Adsorbed layer on the square lattice, with a hard core, V₂ and V₃

The infinite square lattice consists of the integer points (x, y), with metric R² = x² + y². Each site has an occupation n = 0 or 1, and H = Σ V nᵢnⱼ, counting each pair once, with couplings labelled by symmetry class. No two particles may form a pair of class 1. The particles model adatoms on the hollow sites of an fcc(100) face, ignoring any lower symmetry of the substrate.

class | R² | example | pairs per site
1 | 1 | (0,0) to (1,0) | 2
2 | 2 | (0,0) to (1,1) | 2
3 | 4 | (0,0) to (2,0) | 2

Bound the least energy per site E₀ at each coverage θ from 0 to close packing, for (V₂, V₃) = (12, 5), (10, 11), (−3, 2) and (5, −2).

With spatial averages θ = ⟨n⟩ and P = ⟨nᵢnⱼ⟩, the energy per site is E = 2V₂P₂ + 2V₃P₃. An inequality that holds in every state of a small cluster can be averaged over all the cluster's symmetry images. That makes it a linear constraint on these moments in any configuration, periodic or not. Below, a, b, c, … are the values on a cluster's sites, in order, and brackets give the classes of their pairs. Coexisting domains of two structures attain the chord between their points (θ, E). Kanamori's method proves a chord to be E₀ by writing E minus the chord as a sum of nonnegative terms.

For (12, 5), E = 24P₂ + 10P₃. A search of periodic cells suggests these structures, with moments (θ, P₂, P₃):
I: the empty lattice; (0, 0, 0); E = 0
II: particles only where 2x − y ≡ 0 mod 5 (5-site √5×√5 cell); (1/5, 0, 0); E = 0
III: particles only where 2x + y ≡ 0 mod 4 (4-site cell); (1/4, 0, 1/8); E = 5/4
IV: particles only where x − y ≡ 0 mod 3 (3-site cell); (1/3, 1/6, 0); E = 4
V: particles only where x + y ≡ 0 mod 2 (2-site √2×√2 cell); (1/2, 1/2, 1/2); E = 17

Chord I–II is exact, as E = 24P₂ + 10P₃ ≥ 0.
On the centred square a (0,−1), b (−1,0), c (0,0), d (1,0), e (0,1) [ac, bc, cd, ce excluded; ab, ad, be, de in class 2; ae, bd in 3], the integer N = a+b+c+d+e has ⟨N⟩ = 5θ and ⟨N²⟩ = 5θ + 8P₂ + 4P₃, so (N−1)(N−2) ≥ 0 gives L₁ = 1 − 5θ + 4P₂ + 2P₃ ≥ 0.
Chord II–III is exact, as E − (25θ − 5) = 5L₁ + 4P₂ ≥ 0.
On the square a (0,0), b (1,0), c (0,1), d (1,1) [ab, ac, bd, cd excluded; ad, bc in 2], N = a+b+c+d has ⟨N⟩ = 4θ and ⟨N²⟩ = 4θ + 4P₂, so (N−1)(N−2) ≥ 0 gives L₂ = 1 − 4θ + 2P₂ ≥ 0.
Chord III–IV is exact, as E − (33θ − 7) = 5L₁ + 2L₂ ≥ 0.
On (0,0), (2,0), (1,1) [ac, bc in 2; ab in 3], (a+b−c)(a+b−c−1) ≥ 0 gives L₃ = θ − 2P₂ + P₃ ≥ 0.
Chord IV–V is exact, as E − (78θ − 22) = 22L₂ + 10L₃ ≥ 0.
On (0,0), (1,1) [in class 2], L₄ = ⟨a(1−b)⟩ = θ − P₂ ≥ 0.
Also 1/2 − θ = (1/2)L₂ + L₄, so V is close-packed.

So at chemical potential μ the ground state has θ = 1/5 for 0 < μ < 25, θ = 1/4 for 25 < μ < 33 and θ = 1/3 for 33 < μ < 78. A linear program at fixed θ also bounds E₀, starting from the range that the one-site moment leaves each term alone (Fréchet's inequalities). The table gives its bound at the θ of II, III, IV and V as larger clusters are admitted, and the worst gap there, relative to |E| = 17 of V.

θ | 1/5 | 1/4 | 1/3 | 1/2 | gap
each term alone (Fréchet) | 0 | 0 | 0 | 0 | 100%
plus L on ≤ 3 sites | 0 | 0 | 0 | 0 | 100%
plus L on ≤ 4 sites | 0 | 0 | 4 | 17 | 7.4%
plus L on ≤ 5 sites | 0 | 5/4 | 4 | 17 | 0

For (10, 11), E = 20P₂ + 22P₃. The candidates are:
I: θ = 0, E = 0
II: θ = 1/5, E = 0
IV: θ = 1/3, E = 10/3
V: θ = 1/2, E = 21

Chord I–II is exact, as E = 20P₂ + 22P₃ ≥ 0.
Chord II–IV is exact, as E − (25θ − 5) = 5L₁ + 12P₃ ≥ 0.
Chord IV–V is exact, as E − (106θ − 32) = 32L₂ + 22L₃ ≥ 0.
So θ = 1/5 for 0 < μ < 25 and θ = 1/3 for 25 < μ < 106. At θ = 1/2 the linear program's bound, with Fréchet's inequalities always kept, drops from 21 to 9 without L₂ and 10 without L₃. No other single L matters there.

For (−3, 2), E = −6P₂ + 4P₃. The candidates are:
I: θ = 0, E = 0
IV: θ = 1/3, E = −1
V: θ = 1/2, E = −1

Chord I–IV is exact, as E + 3θ = 3L₃ + P₃ ≥ 0.
Chord IV–V is exact, as E + 1 = L₂ + 4L₃ ≥ 0.
So θ = 1/3 for −3 < μ < 0. At θ = 1/3 the linear program's bound drops from −1 to −2 without L₃. No other single L matters there.

For (5, −2), E = 10P₂ − 4P₃. The candidates are:
I: θ = 0, E = 0
VI: particles only at (0,0), with periods (2,0), (0,2) (4-site 2×2 cell); (1/4, 0, 1/4); E = −1
V: θ = 1/2, E = 3

On (0,0), (2,0) [in class 3], L₅ = ⟨b(1−a)⟩ = θ − P₃ ≥ 0.
Chord I–VI is exact, as E + 4θ = 4L₅ + 10P₂ ≥ 0.
Chord VI–V is exact, as E − (16θ − 5) = 5L₂ + 4L₅ ≥ 0.
So θ = 1/4 for −4 < μ < 16. At θ = 1/2 the linear program's bound drops from 3 to −3/4 without L₂. No other single L matters there.

The searches whose results were kept took under 0.01 s, with candidate clusters and inequalities already listed.